The 5dπ level of SiF²²⁺ at R = 0.8 bohr

An electron in ℝ³ has H = −½Δ − 14/r_A − 9/r_B in atomic units, with A and B fixed 0.8 apart. In ξ = (r_A+r_B)/0.8 and η = (r_B−r_A)/0.8, 5dπ has axial angular momentum m = 1, 2 nodes in ξ and one node in η. We enclose the 5dπ eigenvalue E.

Bounds are rounded outwards (lower ones down, upper ones up). Gaps and percentages come from the printed numbers, unless stated otherwise.

At R = 0 the level is the 5d state of charge 23, at −529/50. 4pπ and 5dπ never cross, so at large R they end at −49/8 (n = 4 on A) and −98/25 (n = 5 on A), 5dπ with parabolic numbers n₁ = 2, n₂ = 1.

With E = −(25/8)p², 2r_Ar_B(H−E) splits into
X = −∂(ξ²−1)∂ + 1/(ξ²−1) + p²(ξ²−1) − 18.4ξ on ξ > 1 and Y = −∂(1−η²)∂ + 1/(1−η²) + p²(1−η²) − 4η on |η| < 1.
Let α be X's third eigenvalue, and β Y's second. Both grow with p, and they cancel at the p of 5dπ. So any p and λ with α ≥ λ ≥ −β prove E ≥ −(25/8)p², and the reverse inequalities prove the reverse.

For a lower bound take p = 1.77 and λ = −8.05, and put ν = 18.4/2p = 920/177 and x = 3.54(ξ−1). Expand in Laguerre functions, f = √x e^(−x/2) Σ cₖLₖ⁽¹⁾(x), whose squared norms go as the binomials C(k+1,1). X is the diagonal 7.08(k+1) − ν(ν−1) − 18.4, plus D†D with D = x d/dx + x/2 − 743/177, minus 1.77/(x+7.08). D†D is a sum of squares that link neighbouring k. The last term is −1/4 plus more squares, since f²x/(x+7.08) is the minimum of (f−d)² + xd²/7.08 over a second series d with coefficients dₖ. Dropping the squares that reach k ≥ 4 can only lower X + 8.05. It leaves a diagonal tail ≥ 2.98 and this form, exact in the proof and rounded here:
−25.34c₀² − 36.52c₁² − 33.54c₂² − 16.40c₃² + (3.698c₀ + 2c₁)² + 2(2.698c₁ + 3c₂)² + 3(1.698c₂ + 4c₃)² + 0.25(c₀ − d₀)² + 0.5(c₁ − d₁)² + 0.75(c₂ − d₂)² + (c₃ − d₃)² + 0.07062(d₀ − d₁)² + 0.2119(d₁ − d₂)² + 0.4237(d₂ − d₃)².
Gaussian elimination, here and below on the exact form, gives the pivots 0.321 (d₀), −11.6 (c₀), 0.767 (d₁), −13.1 (c₁), 1.33 (d₂), 13.2 (c₂), 1.28 (d₃), 0.861 (c₃). Each negative one counts an eigenvalue under λ, and with 2 negative pivots, α ≥ −8.05.

On series Σ (2l+1)uₗPₗ⁽¹⁾(η) of associated Legendre functions, Y − 8.05 has the form Σ C(l+1,2)[(2l+1)(l²+l−12.05)uₗ² + 4(l+2)(uₗ−uₗ₊₁)² + 3.1329(l+2)(l+3)(uₗ−uₗ₊₂)²/(2l+3)]. Dropping the squares that reach l ≥ 6 leaves a tail ≥ 29.95 and this symmetric 5×5 band matrix:
l | diagonal | to l+1 | to l+2 | pivot
1 | −10.63 | −12 | −7.519 | −10.6
2 | −3.897 | −48 | −26.85 | 9.65
3 | 236.1 | −120 | −62.66 | 79.6
4 | 1102 | −240 | – | 363
5 | 3264 | – | – | 2727
With one negative pivot, β ≥ 8.05 and E ≥ −(25/8)(1.77)² ≥ −9.80.

For an upper bound keep every square, but set the coefficients with k ≥ 4 or l ≥ 6 to zero, which can only raise α and β. At p = 1.76, λ = −8.1 and ν = 115/22, X + 8.1 gives
−25.61c₀² − 37.13c₁² − 34.58c₂² − 17.95c₃² + (3.727c₀ + 2c₁)² + 2(2.727c₁ + 3c₂)² + 3(1.727c₂ + 4c₃)² + 4(0.7273c₃)² + 0.25(c₀ − d₀)² + 0.5(c₁ − d₁)² + 0.75(c₂ − d₂)² + (c₃ − d₃)² + 0.07102(d₀ − d₁)² + 0.2131(d₁ − d₂)² + 0.4261(d₂ − d₃)² + 0.7102d₃²,
with pivots 0.321 (d₀), −11.7 (c₀), 0.769 (d₁), −13.4 (c₁), 1.33 (d₂), 12.5 (c₂), 1.99 (d₃), −1.32 (c₃), so α < −8.1. Y − 8.1 gives Σ C(l+1,2)[(2l+1)(l²+l−12.1)uₗ² + 4(l+2)(uₗ−uₗ₊₁)² + 3.0976(l+2)(l+3)(uₗ−uₗ₊₂)²/(2l+3)]:
l | diagonal | to l+1 | to l+2 | pivot
1 | −10.87 | −12 | −7.434 | −10.9
2 | −4.949 | −48 | −26.55 | 8.30
3 | 233.2 | −120 | −61.95 | 47.6
4 | 1216 | −240 | – | −153
5 | 3876 | – | – | 5857
With 2 negative pivots, β < 8.1 and E < −9.68.

Keeping N Laguerre and L Legendre terms, and tuning p, gives these bounds on E. The spreads are the distances between the two bounds on α, and on β, at the true p.
N | L | α spread | β spread | lower | upper | gap/(−E) | time
0 | 0 | – | – | −17.2 | none | – | 6 ms
4 | 3 | 0.1 | 1 | −10.31 | −9.67 | 6.6% | 8 ms
4 | 5 | 0.1 | 0.01 | −9.757 | −9.711 | 0.47% | 8 ms
5 | 7 | 0.0003 | 9×10⁻⁶ | −9.74509 | −9.74495 | 0.0014% | 8 ms
6 | 7 | 1×10⁻⁵ | 9×10⁻⁶ | −9.7450530 | −9.7450455 | 7.7×10⁻⁵% | 9 ms
8 | 9 | 5×10⁻⁸ | 2×10⁻⁹ | −9.745048071 | −9.745048051 | 2.1×10⁻⁷% | 9 ms
The first row, with no squares, solves 12p + 9.2/p − 84.64/p² = 16.65. With long cuts but one whole group of squares omitted, the bound is −13.5 without D†D (39% too low), −11.6 without 4(1−η) (19% too low), −10.62 without p²(1−η²) (9.0% too low) and −9.777 without the differences of the dₖ (0.33% too low).

Uncertified, the eigenfunctions of X and Y for 5dπ have ⟨ξ⟩ = 2.484, ⟨ξ²⟩ = 8.422, ⟨η⟩ = −0.114 and ⟨η²⟩ = 0.365. So ⟨1/r_A⟩ = (5/2)(2.484 − 0.114)/(8.422 − 0.365) = 0.735, ⟨1/r_B⟩ = (5/2)(2.484 + 0.114)/(8.422 − 0.365) = 0.806. Their unrounded values give ⟨−½Δ⟩ = 7.80 and, by the virial theorem, dE/dR = 2.4.

Changing the number of ξ nodes from 2, cuts that reach a gap of 0.01% before rounding give:
level | ξ, η nodes | p | N | L | E
3dπ | 0, 1 | 2.9 | 3 | 7 | [−26.480, −26.478]
4dπ | 1, 1 | 2.2 | 4 | 6 | [−15.041, −15.039]
5dπ | 2, 1 | 1.8 | 5 | 6 | [−9.7453, −9.7449]
6dπ | 3, 1 | 1.5 | 7 | 6 | [−6.8394, −6.8392]
7dπ | 4, 1 | 1.3 | 11 | 6 | [−5.0680, −5.0679]
Written as −529/(2(n−δ)²), their midpoints have the quantum defects δ ≈ −0.161, −0.194, −0.210, −0.219 and −0.224.